Bottom of the lowest band, from local energies, in a one-dimensional lattice with a centre of inversion

A particle in the infinite continuum has H = −∇² + V, where

V = −12 C₁ + 8 C₂ − 6 C₃
C₁ = cos 3x
C₂ = cos 4x
C₃ = cos 5x

Here x is the position times the lattice's wave number b, and energies are in units of ħ²b²/2m. Bound the least energy E₀, which is measured from V's mean.

Bounds are rounded outwards (lower ones down, upper ones up). Percentages come from the printed numbers.

Term by term V ≥ −(12×1 + 8×1 + 6×1) = −26, and subdividing the cell proves V ≥ v = −20.8. To improve on E₀ ≥ −20.8, write H = (∇ + ∇S)†·(∇ + ∇S) + ε, with S real and periodic. Here ε = V + ∇²S − |∇S|² is the local energy of exp(−S). The first term is nonnegative and annihilates exp(−S), so min ε ≤ E₀ ≤ max ε (Barta).

Build S from C₁, C₂ and C₃. Each symmetrized wave C below has −∇²C = tC, so its coefficient in ∇Cᵢ·∇Cⱼ is that in CᵢCⱼ times (tᵢ + tⱼ − t)/2.

wave | t | size at most
C₁ | 9 | 1
C₂ | 16 | 1
C₃ | 25 | 1
C₄ = cos x | 1 | 1
C₅ = cos 2x | 4 | 1
C₆ = cos 6x | 36 | 1
C₇ = cos 7x | 49 | 1
C₈ = cos 8x | 64 | 1
C₉ = cos 9x | 81 | 1
C₁₀ = cos 10x | 100 | 1

C₁² = 1/2 + (1/2) C₆, so |∇C₁|² = 9/2 − (9/2) C₆
C₁C₂ = (1/2) C₄ + (1/2) C₇, so ∇C₁·∇C₂ = 6 C₄ − 6 C₇
C₁C₃ = (1/2) C₅ + (1/2) C₈, so ∇C₁·∇C₃ = (15/2) C₅ − (15/2) C₈
C₂² = 1/2 + (1/2) C₈, so |∇C₂|² = 8 − 8 C₈
C₂C₃ = (1/2) C₄ + (1/2) C₉, so ∇C₂·∇C₃ = 10 C₄ − 10 C₉
C₃² = 1/2 + (1/2) C₁₀, so |∇C₃|² = 25/2 − (25/2) C₁₀

For S = s₁C₁ + s₂C₂ + s₃C₃, ε has mean −4.5 s₁² − 8 s₂² − 12.5 s₃², and its terms include C₁ times −12 − 9 s₁, C₂ times 8 − 16 s₂ and C₃ times −6 − 25 s₃.

The coefficients −4/3, 0.5 and −0.24 would make ∇²S cancel V. Tuned for a term-by-term estimate, S = 0.2 C₂ − 0.24 C₃ gives
ε = −1.04 − 12 C₁ + 4.8 C₂ + 0.96 C₄ + 0.32 C₈ − 0.96 C₉ + 0.72 C₁₀.
The waves add up to at most 19.760 in size, so E₀ ≥ −20.80, which is no better than v.

Tuned for the true minimum, S = −0.32 C₁ + 0.4 C₂ − 0.091 C₃ gives
ε = −1.8443125 − 9.12 C₁ + 1.6 C₂ − 3.725 C₃ + 2.264 C₄ − 0.4368 C₅ + 0.4608 C₆ − 1.536 C₇ + 1.7168 C₈ − 0.728 C₉ + 0.1035125 C₁₀.
At x = 0, ε ≈ −11.25, and subdivision proves −11.31 ≤ ε ≤ 14.5 everywhere.

Since min ε is concave in S, it can be maximized numerically, and then proved by subdivision. The listed waves join S in order of their terms' sizes in the last ε above. The shortfall is measured from the upper end of −9.730 ≤ E₀ ≤ −9.729, which Ritz's method and a Schur complement give in 55 fully symmetric functions (the ground state is positive, so it has that symmetry).

waves in S | rounded coefficients of C₁, C₂, C₃ | E₀ ≥ | relative shortfall | time
C₁, C₂ and C₃ | −0.32, 0.41, −0.092 | −11.29 | 16% | 17 ms
+ C₄, C₈ | −0.94, 0.10, −0.23 | −10.11 | 3.9% | 11 ms
+ C₆, C₇, C₉ | −0.77, 0.44, −0.003 | −9.96 | 2.4% | 13 ms
+ C₅, C₁₀ | −0.89, 0.16, −0.21 | −9.91 | 1.9% | 22 ms

Second-order perturbation theory gives −12²×(1/2)/9 − 8²×(1/2)/16 − 6²×(1/2)/25 ≈ −10.72, which is provably too low, by about 10% of |E₀|.

Scale V by λ, and compare the first row's bound and relative shortfall with those of the Schur complement on the 6 functions of least t, which lowers λV among the rest to a floor proved afresh for each λ. Barta's bounds use the unrounded coefficients.

λ | E₀ at most | floor of λV | rounded coefficients in S | Barta | Schur
0.25 | −0.79129 | −5.19 | −0.19, 0.12, −0.047 | −1.560 (97%) | −0.79207 (0.099%)
1 | −9.729 | −20.8 | −0.32, 0.41, −0.092 | −11.29 (16%) | −9.99 (2.7%)
4 | −59.5 | −83.1 | −0.36, 1.2, −0.08 | −61.4 (3.2%) | −73.0 (23%)
16 | −283.8 | −333 | −0.74, 2.4, −0.21 | −285.8 (0.70%) | −389 (37%)

Barta's bound is the higher only at λ = 4 and 16.